BC¹⁰⁺ at a bond length of 0.4: a lower bound from the local energy, built term by term

An electron moves around two fixed nuclei on the z axis: A, of charge 6, at z = −0.2, and B, of charge 5, at z = 0.2. Its distances are a from A and b from B. E is the ground-state energy. In atomic units, without the constant Coulomb energy between A and B,
  H = −∇²/2 + V, with V = −6/a − 5/b.
A large variational calculation gives E ≈ −32.3180 (computed), and the continuum starts at 0. The task is to prove a lower bound without a basis set.

The configurations are |a − b| ≤ 0.4 ≤ a + b. Let c = (a² + b² − 0.16)/(2ab), the cosine of the angle between the directions to A and B. The lowest state is unique and has no nodes, so it is a function of a and b. With Δ = ∇²,
  |∇a|² = 1, |∇b|² = 1, ∇a·∇b = c, Δa = 2/a, Δb = 2/b.

The local energy of φ = exp(−S) is
  W = Hφ/φ = V + ΔS/2 − |∇S|²/2.
For any state ψ of this form, integration by parts gives ⟨ψ|H − W|ψ⟩ = ∫|∇ψ − ψ∇φ/φ|²/2 ≥ 0, so E ≥ inf W (Barta's inequality). Here S must be finite inside the region. It may have cusps, but no kink across a surface, which would add a delta function to W. W is concave in the coefficients of S, so optimizing them is a convex problem with one constraint for each configuration, and only a few constraints are active. Adding a multiple of f to S changes W at the rate Δf/2 − ∇S·∇f. It can raise the best bound by at most its coefficient times the sum of these rates, weighted by the active constraints' Lagrange multipliers. Limits are for ε → 0⁺. Where W diverges, the constraint is that its leading coefficient is not negative, and the rates are those of that coefficient. The rates use the printed coefficients. Multipliers and optimized values are only computed. The multipliers add up to 1, apart from those where W diverges, and negligible ones are left out. “Proved” means that W ≥ the bound, with its denominators cleared, was verified rigorously for all configurations by Bernstein subdivision. Proved bounds are rounded down, and the gaps and their percentages come from the bounds and E as printed.

Start with S = αa + βb, for which
  W = (α − 6)/a + (β − 5)/b − α²/2 − β²/2 − αβc.
With β = 5 and α = 6, E ≥ −61 is proved, which leaves a gap of 29 to the computed E.
At the optimum, the active constraints are:
  (1) a = 0.2, b = 0.6 (on the axis, on the side of A): W = −α²/2 − αβ − β²/2 + 5α + 5β/3 − 115/3, multiplier 1
  (2) a = 0.4 + ε, b = ε (at B): εW → β − 5, multiplier 9.3
  (3) a = ε, b = 0.4 + ε (at A): εW → α − 6, multiplier 6
Constraint (1) lies on a = b − 0.4, where
  W = (β − 5)/b − (α + β)²/2 + 5(α − 6)/(5b − 2).

Each new term comes from a scan of simple ones, with constants sized from the variational wave function. Every candidate in turn is added, with all the coefficients roughly optimized, and one is picked by how much of the gap it closes, with a penalty for a long Δf. The other candidates shown are sampled afterwards, favouring those that gain, but leaving out any that beat it or nearly tie. Pairs of the candidates shown are tried too, though some may be skipped. A pair is kept only if it looks clearly better than those tried that include the term picked and have no tiny coefficient. The search also tries dropping a term that it added earlier, or changing any constant in it. These tries are reported only when they are adopted.

Round 1. About 40 candidates are tried for a term γf, including these:
  f = ln(0.2 + b²), Δf = 6/(0.2 + b²) − 4b²/(0.2 + b²)².
  f = ln(1.4 + a − b), Δf = 2/(a(1.4 + a − b)) − 2/(b(1.4 + a − b)) + 2(c − 1)/(1.4 + a − b)².
  f = ln(0.5 + b²), Δf = 6/(0.5 + b²) − 4b²/(0.5 + b²)².
  f = ln(2.4 − a + b), Δf = −2/(a(2.4 − a + b)) + 2/(b(2.4 − a + b)) + 2(c − 1)/(2.4 − a + b)².
With all the coefficients optimized again:
  f | rates at (1), (2), (3) | weighted sum | best γ | bound
  ln(0.2 + b²) | −21, 0, 0 | −21 | no gain (meaning under about 1% of what is left to gain)
  ln(1.4 + a − b) | 3.3, −0.56, 1 | 4.1 | 9.7 | −36.0
  ln(0.5 + b²) | −13, 0, 0 | −13 | no gain
  ln(2.4 − a + b) | −1.2, 0.5, −0.36 | 1.3 | 31 | −33.5
Keep ln(2.4 − a + b), so that S = αa + βb + γ ln(2.4 − a + b).
With γ = 31, β = −10 and α = 17.3, E ≥ −33.51 is proved, which leaves a gap of 1.2.
At the optimum, the active constraints are:
  (1) a = 0.137, b = 0.422 (on the side of A): multiplier 0.61
  (2) a = 0.414, b = 0.144 (on the side of B): multiplier 0.39

Round 2. About 40 candidates are tried for a term δf, including these:
  f = ln(0.9 − a + b), Δf = −2/(a(0.9 − a + b)) + 2/(b(0.9 − a + b)) + 2(c − 1)/(0.9 − a + b)².
  f = ln(0.2 + a + b), Δf = 2/(a(0.2 + a + b)) + 2/(b(0.2 + a + b)) − 2(1 + c)/(0.2 + a + b)².
  f = ab/(0.1 + ab), Δf = −2(4 − 75a² − 40ab − 75b² + 250a³b + 250ab³)/(5ab(1 + 10ab)³).
  f = ln(0.5 + b²).
  f = ln(1 + a² + b²), Δf = 4(79 + 25a² + 25b²)/(25(1 + a² + b²)²).
  f = a/(1 + b), Δf = 2/(a(1 + b)) − 2a/(b(1 + b)²) − 2c/(1 + b)² + 2a/(1 + b)³.
  f = ln(0.6 − a + b), Δf = −2/(a(0.6 − a + b)) + 2/(b(0.6 − a + b)) + 2(c − 1)/(0.6 − a + b)².
With all the coefficients optimized again:
  f | rates at (1), (2) | weighted sum | best δ | bound
  ln(0.9 − a + b) | −2.23, 3.25 | −0.093 | −0.38 | −33.46
  ln(0.2 + a + b) | −2.2, −2.1 | −2.2 | −0.23 | −32.97
  ab/(0.1 + ab) | −3.4, −2.7 | −3.1 | −0.14 | −33.10
  ln(0.5 + b²) | −0.56, 2.7 | 0.71 | 0.15 | −33.42
  ln(1 + a² + b²) | 0.87, 0.68 | 0.80 | 0.64 | −33.00
  a/(1 + b) | 0.70, −1.8 | −0.28 | −1.2 | −33.17
  ln(0.6 − a + b) | −3.2, 3.0 | −0.78 | −0.14 | −33.42
Keep ln(0.2 + a + b), so that S = αa + βb + γ ln(2.4 − a + b) + δ ln(0.2 + a + b).
With δ = −0.23, γ = 31, β = −9.68 and α = 17.63, E ≥ −33 is proved, which leaves a gap of 0.68.
At the optimum, the active constraints are:
  (1) a = 0.188, b = 0.472 (on the side of A): multiplier 0.58
  (2) a = 0.47, b = 0.2 (on the side of B): multiplier 0.24
  (3) a = 0.335, b = 0.065 (between A and B, on the side of B): multiplier 0.09
  (4) a = 0.06, b = 0.34 (between A and B, on the side of A): multiplier 0.09
Constraint (3) lies on a = 0.2 + 0.5ℓ, b = 0.2 − 0.5ℓ for some ℓ, where
  W = −50γ/((12 − 5ℓ)(2 + 5ℓ)) + 50γ/((12 − 5ℓ)(2 − 5ℓ)) − 50γ/(12 − 5ℓ)² + 10(3α + 5δ − 18)/(3(2 + 5ℓ)) + 10(3β + 5δ − 15)/(3(2 − 5ℓ)) − (α − β − 10γ/(12 − 5ℓ))²/2.

Round 3. About 35 candidates are tried for a term ηf, including these:
  f = ln(0.2 + (a − b)²), Δf = 4(a − b)/(a(0.2 + (a − b)²)) − 4(a − b)/(b(0.2 + (a − b)²)) + 4(1 − c)/(0.2 + (a − b)²) + 8(a − b)²(c − 1)/(0.2 + (a − b)²)².
  f = ln(0.03 + a²), Δf = 6/(0.03 + a²) − 4a²/(0.03 + a²)².
  f = ln(a² + b²), Δf = 12/(a² + b²) − 4a²/(a² + b²)² − 4b²/(a² + b²)² − 8abc/(a² + b²)².
  f = (a − b)⁵, Δf = 10(a − b)⁴/a − 10(a − b)⁴/b + 40(1 − c)(a − b)³.
With all the coefficients optimized again:
  f | rates at (1), (2), (3), (4) | weighted sum | best η | bound
  ln(0.2 + (a − b)²) | −1.3, −2.5, −11, −4.5 | −2.7 | −0.21 | −32.48
  ln(0.03 + a²) | −9.2, −15, 18, 68 | −1.2 | no gain
  ln(a² + b²) | −15, −16, 49, 59 | −2.8 | −0.042 | −32.89
  (a − b)⁵ | −0.16, 0.13, 0.55, −0.71 | −0.076 | −1.0 | −32.92
Keep ln(0.2 + (a − b)²), so that S = αa + βb + γ ln(2.4 − a + b) + δ ln(0.2 + a + b) + η ln(0.2 + (a − b)²).
With η = −0.21, δ = −0.24, γ = 21.25, β = −5.643 and α = 13.54, E ≥ −32.484 is proved, which leaves a gap of 0.17.
At the optimum, the active constraints are:
  (1) a = 0.27, b = 0.395 (on the side of A): multiplier 0.62
  (2) a = 0.506, b = 0.163 (on the side of B): multiplier 0.25
  (3) a = 0.042, b = 0.358 (between A and B, on the side of A): multiplier 0.11
  (4) a = 0.14, b = 0.26 (between A and B, on the side of A): multiplier 0.02

Round 4. About 35 candidates are tried for a term ζf, including these:
  f = ab/(0.3 + ab), Δf = −6(12 − 225a² − 40ab − 225b² + 250a³b + 250ab³)/(5ab(3 + 10ab)³).
  f = ln(0.6 − a + b).
  f = (a − b)⁵.
  f = ln(0.7 + a − b), Δf = 2/(a(0.7 + a − b)) − 2/(b(0.7 + a − b)) + 2(c − 1)/(0.7 + a − b)².
  f = (a − b)²/(0.02 + (a − b)²), Δf = 4(4 − 675a² + 1350ab − 675b² + 1250a⁴ − 5000a³b + 7500a²b² − 5000ab³ + 1250b⁴)/(ab(1 + 50a² − 100ab + 50b²)³).
  f = b²/(1 + b), Δf = 6/(1 + b) − 6b/(1 + b)² + 2b²/(1 + b)³.
  f = ab/(2 + a + b), Δf = 2a/(b(2 + a + b)) + 2b/(a(2 + a + b)) + 2c/(2 + a + b) − 2a(2 + c)/(2 + a + b)² − 2b(2 + c)/(2 + a + b)² + 4ab(1 + c)/(2 + a + b)³.
With all the coefficients optimized again:
  f | rates at (1), (2), (3), (4) | weighted sum | best ζ | bound
  ab/(0.3 + ab) | −2.9, −2.6, 18, 2.7 | −0.41 | −0.029 | −32.475
  ln(0.6 − a + b) | −0.25, 9.9, −16, −0.69 | 0.55 | 0.038 | −32.468
  (a − b)⁵ | −0.027, −0.038, −0.66, −0.071 | −0.10 | −0.20 | −32.465
  ln(0.7 + a − b) | −3.3, −3.6, 18, −9.9 | −1.2 | −0.042 | −32.447
  (a − b)²/(0.02 + (a − b)²) | −13, −3.9, −24, −36 | −12 | −0.00071 | −32.469
  b²/(1 + b) | −0.30, 0.49, 3.7, 3.0 | 0.40 | no gain
  ab/(2 + a + b) | −0.387, −0.176, 2.53, 0.373 | 0.0018 | no gain
Keep ln(0.7 + a − b), so that S = αa + βb + γ ln(2.4 − a + b) + δ ln(0.2 + a + b) + η ln(0.2 + (a − b)²) + ζ ln(0.7 + a − b).
With ζ = −0.04, η = −0.18, δ = −0.24, γ = 23.3, β = −6.565 and α = 14.456, E ≥ −32.452 is proved, which leaves a gap of 0.13.
At the optimum, the active constraints are:
  (1) a = 0.259, b = 0.408 (on the side of A): multiplier 0.61
  (2) a = 0.486, b = 0.177 (on the side of B): multiplier 0.26
  (3) a = 0.125, b = 0.275 (between A and B, on the side of A): multiplier 0.07
  (4) a = 0.041, b = 0.359 (between A and B, on the side of A): multiplier 0.05
  (5) a = 0.355, b = 0.045 (between A and B, on the side of B): multiplier 0.01
  (6) a = ε, b = 0.4 + ε (at A): εW → α − 5γ/14 + 5δ/3 + 10ζ/3 − 20η/9 − 6, multiplier 0.85

Round 5. About 30 candidates are tried for a term κf, including these:
  f = ln(0.5 + a − b), Δf = 2/(a(0.5 + a − b)) − 2/(b(0.5 + a − b)) + 2(c − 1)/(0.5 + a − b)².
  f = ab/(0.5 + a + b), Δf = 2a/(b(0.5 + a + b)) + 2b/(a(0.5 + a + b)) + 2c/(0.5 + a + b) − 2a(2 + c)/(0.5 + a + b)² − 2b(2 + c)/(0.5 + a + b)² + 4ab(1 + c)/(0.5 + a + b)³.
  f = (a − b)²/(0.02 + (a − b)²).
  f = ab/(0.2 + a + b), Δf = 2a/(b(0.2 + a + b)) + 2b/(a(0.2 + a + b)) + 2c/(0.2 + a + b) − 2a(2 + c)/(0.2 + a + b)² − 2b(2 + c)/(0.2 + a + b)² + 4ab(1 + c)/(0.2 + a + b)³.
  f = ln(1 + a² + b²).
  f = (a − b)⁵.
With all the coefficients optimized again:
  f | rates at (1), (2), (3), (4), (5), (6) | weighted sum | best κ | bound
  ln(0.5 + a − b) | −7.0, −4.0, −21, 9.7, −22, 10 | 2.0 | 0.0014 | −32.445
  ab/(0.5 + a + b) | −0.97, −0.64, 0.83, 6.7, 6.6, 0.44 | 0.075 | no gain
  (a − b)²/(0.02 + (a − b)²) | −14, −5.2, −43, −24, −28, −0.49 | −15 | −0.00066 | −32.437
  ab/(0.2 + a + b) | −1.3, −0.92, 0.87, 9.7, 9.5, 0.67 | 0.18 | no gain
  ln(1 + a² + b²) | −0.645, −1.78, 6.31, 7.64, 6.33, 0 | 0.031 | no gain
  (a − b)⁵ | −0.045, 0.093, −0.14, −0.63, 0.49, 0.13 | 0.071 | 1.5 | −32.395
Keep (a − b)⁵, so that S = αa + βb + γ ln(2.4 − a + b) + δ ln(0.2 + a + b) + η ln(0.2 + (a − b)²) + ζ ln(0.7 + a − b) + κ(a − b)⁵.
With κ = 1.5, ζ = −0.25, η = −0.16, δ = −0.24, γ = 26.93, β = −8.433 and α = 16.314, E ≥ −32.398 is proved, which leaves a gap of 0.080.
At the optimum, the active constraints are:
  (1) a = 0.328, b = 0.337 (on the side of A): multiplier 0.54
  (2) a = 0.167, b = 0.499 (on the side of A): multiplier 0.21
  (3) a = 0.48, b = 0.18 (on the side of B): multiplier 0.11
  (4) a = 0.034, b = 0.366 (between A and B, on the side of A): multiplier 0.06
  (5) a = 0.35, b = 0.05 (between A and B, on the side of B): multiplier 0.05
  (6) a = 0.2, b = 0.2 (between A and B, in the midplane): multiplier 0.03

Round 6. Try other constants in the term ln(0.2 + (a − b)²), written as ln((a − b)² + k):
  k = 0.03: −32.606
  k = 0.1: −32.471
  k = 0.5: −32.383
  k = 1: −32.425
Keep k = 0.5, so that S = αa + βb + γ ln(2.4 − a + b) + δ ln(0.2 + a + b) + η ln(0.5 + (a − b)²) + ζ ln(0.7 + a − b) + κ(a − b)⁵.
With κ = 1.8, ζ = −0.356, η = −0.61, δ = −0.24, γ = 23.15, β = −7.007 and α = 14.886, E ≥ −32.386 is proved, which leaves a gap of 0.068.
At the optimum, the active constraints are:
  (1) a = 0.223, b = 0.443 (on the side of A): multiplier 0.847
  (2) a = 0.295, b = 0.105 (between A and B, on the side of B): multiplier 0.13
  (3) a = 0.43, b = 0.24 (on the side of B): multiplier 0.02
  (4) a = 0.09, b = 0.31 (between A and B, on the side of A): multiplier 0.003
  (5) a = ε, b = 0.4 + ε (at A): εW → α − 5γ/14 + 5δ/3 + 10ζ/3 − 40η/33 + 0.128κ − 6, multiplier 1
  (6) a = 0.4 + ε, b = ε (at B): εW → β + γ/2 + 5δ/3 − 10ζ/11 − 40η/33 − 16κ/125 − 5, multiplier 0.48

Round 7. About 30 candidates are tried for a term νf, including these:
  f = (a − b)²/(0.2 + (a − b)²), Δf = 2(4 − 135a² + 270ab − 135b² + 125a⁴ − 500a³b + 750a²b² − 500ab³ + 125b⁴)/(5ab(1 + 5a² − 10ab + 5b²)³).
  f = (a − b)²/(0.02 + (a − b)²).
  f = ln(0.05 + (a − b)²), Δf = 4(a − b)/(a(0.05 + (a − b)²)) − 4(a − b)/(b(0.05 + (a − b)²)) + 4(1 − c)/(0.05 + (a − b)²) + 8(a − b)²(c − 1)/(0.05 + (a − b)²)².
  f = ln(0.03 + ab), Δf = 2a/(b(0.03 + ab)) + 2b/(a(0.03 + ab)) + 2c/(0.03 + ab) − a²/(0.03 + ab)² − b²/(0.03 + ab)² − 2abc/(0.03 + ab)².
  f = ln(0.03 + a²).
  f = b²/(0.3 + b), Δf = 6/(0.3 + b) − 6b/(0.3 + b)² + 2b²/(0.3 + b)³.
One more from the sample is left out, because its weighted sum of rates is unreliable.
With all the coefficients optimized again:
  f | rates at (1), (2), (3), (4), (5), (6) | weighted sum | best ν | bound
  (a − b)²/(0.2 + (a − b)²) | 0.66, −0.88, −0.27, 2.3, −1.2, −1.2 | −1.3 | −0.022 | −32.362
  (a − b)²/(0.02 + (a − b)²) | −9.0, −51, −15, −32, −0.49, −0.49 | −15 | −0.00038 | −32.378
  ln(0.05 + (a − b)²) | −0.28, −13, −4.0, −0.98, −3.8, −3.8 | −7.6 | −0.0028 | −32.369
  ln(0.03 + ab) | −16, 28, −15, 26, 13, 13 | 9.1 | no gain
  ln(0.03 + a²) | −13, 16, −14, 50, 0, 0 | −9.1 | no gain
  b²/(0.3 + b) | −1.4, 5.3, −0.24, 5.7, 0, 0 | −0.48 | no gain
Keep (a − b)²/(0.2 + (a − b)²), so that S = αa + βb + γ ln(2.4 − a + b) + δ ln(0.2 + a + b) + η ln(0.5 + (a − b)²) + ζ ln(0.7 + a − b) + κ(a − b)⁵ + ν(a − b)²/(0.2 + (a − b)²).
With ν = −0.02, κ = 1.6, ζ = −0.3118, η = −0.513, δ = −0.24, γ = 23.72, β = −7.185 and α = 15.0596, E ≥ −32.364 is proved, which leaves a gap of 0.046.

In all, S = 15.0596a − 7.185b + 23.72 ln(2.4 − a + b) − 0.24 ln(0.2 + a + b) − 0.513 ln(0.5 + (a − b)²) − 0.3118 ln(0.7 + a − b) + 1.6(a − b)⁵ − 0.02(a − b)²/(0.2 + (a − b)²)
gives E ≥ −32.364. The gap is 0.16% of the first one, and 0.14% of the binding energy. Optimized, all the terms give −32.362, and leaving out one that was added earlier would give:
  without ln(2.4 − a + b): −32.94
  without ln(0.2 + a + b): −32.88
  without ln(0.5 + (a − b)²): −32.461
  without ln(0.7 + a − b): −32.467
  without (a − b)⁵: −32.446